Spin-3/2 Ising model on the triangular bilayer, with J₁, J₁′, J₂ and D

The infinite triangular bilayer consists of the integer points (x, y, z) with z = 0 or 1, with metric R² = x² + xy + y² + z². Each site has a doubled spin S = ±1 or ±3, and H = Σ J SᵢSⱼ + Σ D Sᵢ², counting each pair once, with couplings labelled by symmetry class.

class | R² | example | pairs per site
1 | 1 | (0,0,0) to (1,0,0), Δz = 0 | 3
1′ | 1 | (0,0,0) to (0,0,1), Δz = ±1 | 1/2
2 | 2 | (0,0,0) to (1,0,1) | 3

Bound the ground-state energy per site, E₀, for (J₁, J₁′, J₂, D) = (2, 2, −1, 2), (3, −2, −2, −1), (3, 1, 1, 1) and (3, −1, −1, 1).

With spatial averages Q = ⟨S²⟩ and C = ⟨SᵢSⱼ⟩, the energy per site is E = 3J₁C₁ + (1/2)J₁′C₁′ + 3J₂C₂ + DQ. An inequality that holds in every state of a small cluster can be averaged over all the cluster's symmetry images. That makes it a linear constraint on these moments in any configuration, periodic or not. Below, a, b, c, … are the values on a cluster's sites, in order, and brackets give the classes of their pairs. Each step adds a constraint that the last optimum violates, and minimizes E again. The steps were picked from a wider search, with the final certificate known.

For (2, 2, −1, 2), E = 2Q + 6C₁ + C₁′ − 3C₂. Term by term, E ≥ −88 at the moments (Q, C₁, C₁′, C₂) = (1, −9, −9, 9).
On the pair a (0,0,0), b (1,0,0) [in class 1], ⟨(a+b)²⟩ = 2Q + 2C₁, so L₁ = Q + C₁ ≥ 0. It was −8 at the last optimum; now linear programming gives E ≥ −72 at (9, −9, −9, 9).
On the equilateral triangle a (0,0,0), b (1,0,0), c (0,1,0) [all pairs in class 1], ⟨(a+b+c)²⟩ = 3Q + 6C₁ ≥ 1, as the sum is odd, so L₂ = −1 + 3Q + 6C₁ ≥ 0. It was −28; now E ≥ −44 at (9, −13/3, −9, 9).
On (0,0,0), (0,1,0), (1,0,1) [ab in class 1; ac, bc in 2], (a+b−c)² ≥ 1 gives L₃ = −1 + 3Q + 2C₁ − 4C₂ ≥ 0. It was −56/3; now E ≥ −30 at (9, −13/3, −9, 13/3).
On the sites of L₂, ab + ac + bc ≥ −9 in all 4³ states, so L₄ = 3 + C₁ ≥ 0. It was −4/3; now E ≥ −24 at (9, −3, −9, 5).
On the sites of L₃, ab − ac − bc ≥ −9 in all 4³ states, so L₅ = 9 + C₁ − 2C₂ ≥ 0. It was −4; now E ≥ −70/3 at (19/3, −3, −9, 3).
On (0,0,0), (0,0,1) [in class 1′], ⟨(a+b)²⟩ = 2Q + 2C₁′, so L₆ = Q + C₁′ ≥ 0. It was −8/3; now E ≥ −62/3 at (19/3, −3, −19/3, 3).
The certificate is E + 62/3 = (1/3)L₃ + (9/2)L₄ + (5/6)L₅ + L₆, in which no term is negative. From above, a search of periodic cells suggests S = −1 at (0,0,1); S = +1 at (0,0,0); S = −3 at (0,1,0), (1,0,1); otherwise S = +3, with periods (1,1,0), (−1,2,0) (6-site cell). Per cell SᵢSⱼ sums to −54 over 18, −19 over 3 and 54 over 18 pairs, which matches the optimum, so E₀ = −62/3.
Relative to the ordering energy (a uniformly random configuration’s energy minus this one’s), 10 + 62/3 = 92/3, the gap went 220%, 167%, 76%, 30%, 11%, 8.7%, 0, and dropping one constraint reopens it to 11% (L₄), 11% (L₅) or 8.7% (L₆). Dropping just L₃ costs nothing. For general couplings the multipliers are (2D − J₁′)/6 on L₃, (6J₁ + 3J₂)/2 on L₄, (2J₁′ − 9J₂ − 4D)/6 on L₅ and J₁′/2 on L₆. Varying J₁′ alone, the proof holds for 0 ≤ J₁′ ≤ 4. Below 0 the structure is beaten by S = −3 at (0,0,0), (0,1,1); S = +3 at (0,1,0), (0,0,1); otherwise S = −1, with periods (1,1,0), (−1,2,0) (6-site cell), with moments (19/3, −3, −17/3, 3). Above 4 it is beaten by S = −3 where y + z ≡ 0 mod 2; otherwise S = +3 (4-site cell), with moments (9, −3, −9, 3).

For (3, −2, −2, −1), E = −Q + 9C₁ − C₁′ − 6C₂. With L₁ to L₆, E ≥ −63 at (9, −3, 9, 3).
On (0,0,0), (1,0,0), (0,0,1) [ab in 1; ac in 1′; bc in 2], (a+b−c)² ≥ 1 gives L₇ = −1 + 3Q + 2C₁ − 2C₁′ − 2C₂ ≥ 0. It was −4; now E ≥ −61 at (9, −3, 7, 3).
On the square a (0,0,0), b (1,0,0), c (0,0,1), d (1,0,1) [ab, cd in 1; ac, bd in 1′; ad, bc in 2], ⟨(a+b−c−d)²⟩ = 4Q + 4C₁ − 4C₁′ − 4C₂, so L₈ = Q + C₁ − C₁′ − C₂ ≥ 0. It was −4; now E ≥ −57 at (9, −3, 3, 3).
On a (0,0,0), b (1,0,0), c (0,1,0), d (0,0,1), e (1,0,1), f (0,1,1) [ab, ac, bc, de, df, ef in 1; ad, be, cf in 1′; ae, af, bd, bf, cd, ce in 2], ⟨(a+b+c−d−e−f)²⟩ = 6Q + 12C₁ − 6C₁′ − 12C₂, so L₉ = Q + 2C₁ − C₁′ − 2C₂ ≥ 0. It was −6; now E ≥ −51 at (9, −3, −3, 3).
The certificate is E + 51 = 5L₄ + 2L₅ + L₉ + 2(9 − Q). Take S = +3 where x − y + z ≡ 0 mod 3; otherwise S = −3 (6-site cell). Per cell SᵢSⱼ sums to −54 over 18, −9 over 3 and 54 over 18 pairs, which matches the optimum, so E₀ = −51.
Relative to the ordering energy, −5 + 51 = 46, the gap went 26%, 22%, 13%, 0, and dropping one constraint reopens it to 14% (L₄), 17% (L₅) or 13% (L₉). As C₁′ = −3 + L₄ + L₅ − L₉ − (9 − Q), any configuration within ε of E₀ has −3 − ε ≤ C₁′ ≤ −3 + (1/2)ε.

For (3, 1, 1, 1), E = Q + 9C₁ + (1/2)C₁′ + 3C₂. With L₁ to L₉, E ≥ −305/6 at (19/3, −3, −19/3, −9).
On the sites of L₃, (a+b+c)² ≥ 1 gives L₁₀ = −1 + 3Q + 2C₁ + 4C₂ ≥ 0. It was −24; now E ≥ −75/2 at (9, −3, −9, −5).
On the sites of L₇, (a+b+c)² ≥ 1 gives L₁₁ = −1 + 3Q + 2C₁ + 2C₁′ + 2C₂ ≥ 0. It was −8; now E ≥ −71/2 at (9, −3, −5, −5).
On the sites of L₃, ab + ac + bc ≥ −9 in all 4³ states, so L₁₂ = 9 + C₁ + 2C₂ ≥ 0. It was −4; now E ≥ −187/6 at (19/3, −3, −3, −3).
On the sites of L₉, ⟨(a+b+c+d+e+f)²⟩ = 6Q + 12C₁ + 6C₁′ + 12C₂, so L₁₃ = Q + 2C₁ + C₁′ + 2C₂ ≥ 0. It was −26/3; now E ≥ −161/6 at (19/3, −3, 17/3, −3).
The certificate is E + 161/6 = (1/6)L₂ + 6L₄ + L₁₂ + (1/2)L₁₃. Take S = −1 at (0,0,1); S = +1 at (0,0,0); S = −3 at (1,0,0), (1,0,1); otherwise S = +3, with periods (1,1,0), (−1,2,0) (6-site cell). Per cell SᵢSⱼ sums to −54 over 18, 17 over 3 and −54 over 18 pairs, which matches the optimum, so E₀ = −161/6.
Relative to the ordering energy, 5 + 161/6 = 191/6, the gap went 75%, 34%, 27%, 14%, 0, and dropping one constraint reopens it to 25% (L₄), 8.4% (L₁₂) or 14% (L₁₃). Dropping just L₂ costs nothing. The simpler choice of S = −3 where y ≡ 0 mod 2; otherwise S = +3 (4-site cell) has moments (9, −3, 9, −3), so the certificate's nonzero terms are L₂ = 8 and L₁₃ = 6, and it lies (1/6)·8 + (1/2)·6 = 13/3 above the lower bound.

For (3, −1, −1, 1), E = Q + 9C₁ − (1/2)C₁′ − 3C₂. With L₁ to L₁₃, E ≥ −161/6 at (19/3, −3, −17/3, 3).
The certificate is E + 161/6 = (1/6)L₂ + 6L₄ + L₅ + (1/2)L₉. Take S = −3 at (0,0,0), (0,1,1); S = +3 at (0,1,0), (0,0,1); otherwise S = −1, with periods (1,1,0), (−1,2,0) (6-site cell). Per cell SᵢSⱼ sums to −54 over 18, −17 over 3 and 54 over 18 pairs, which matches the optimum, so E₀ = −161/6.
Relative to the ordering energy, 5 + 161/6 = 191/6, dropping one constraint reopens the gap to 25% (L₄), 8.4% (L₅) or 9.4% (L₉). Dropping just L₂ costs nothing. For general couplings the multipliers are (J₁′ + 2D)/6 on L₂, (6J₁ − J₁′ + 3J₂ − 4D)/2 on L₄, (J₁′ − 3J₂)/2 on L₅ and −J₁′/2 on L₉. Varying J₁′ alone, the proof holds for −2 ≤ J₁′ ≤ 0. Below −2 the structure is beaten by S = +3 where x − y + z ≡ 0 mod 3; otherwise S = −3 (6-site cell), with moments (9, −3, −3, 3). Above 0 it is beaten by S = −1 at (0,0,1); S = +1 at (0,0,0); S = −3 at (0,1,0), (1,0,1); otherwise S = +3, with periods (1,1,0), (−1,2,0) (6-site cell), with moments (19/3, −3, −19/3, 3).

The searches whose results were kept took 0.2 s.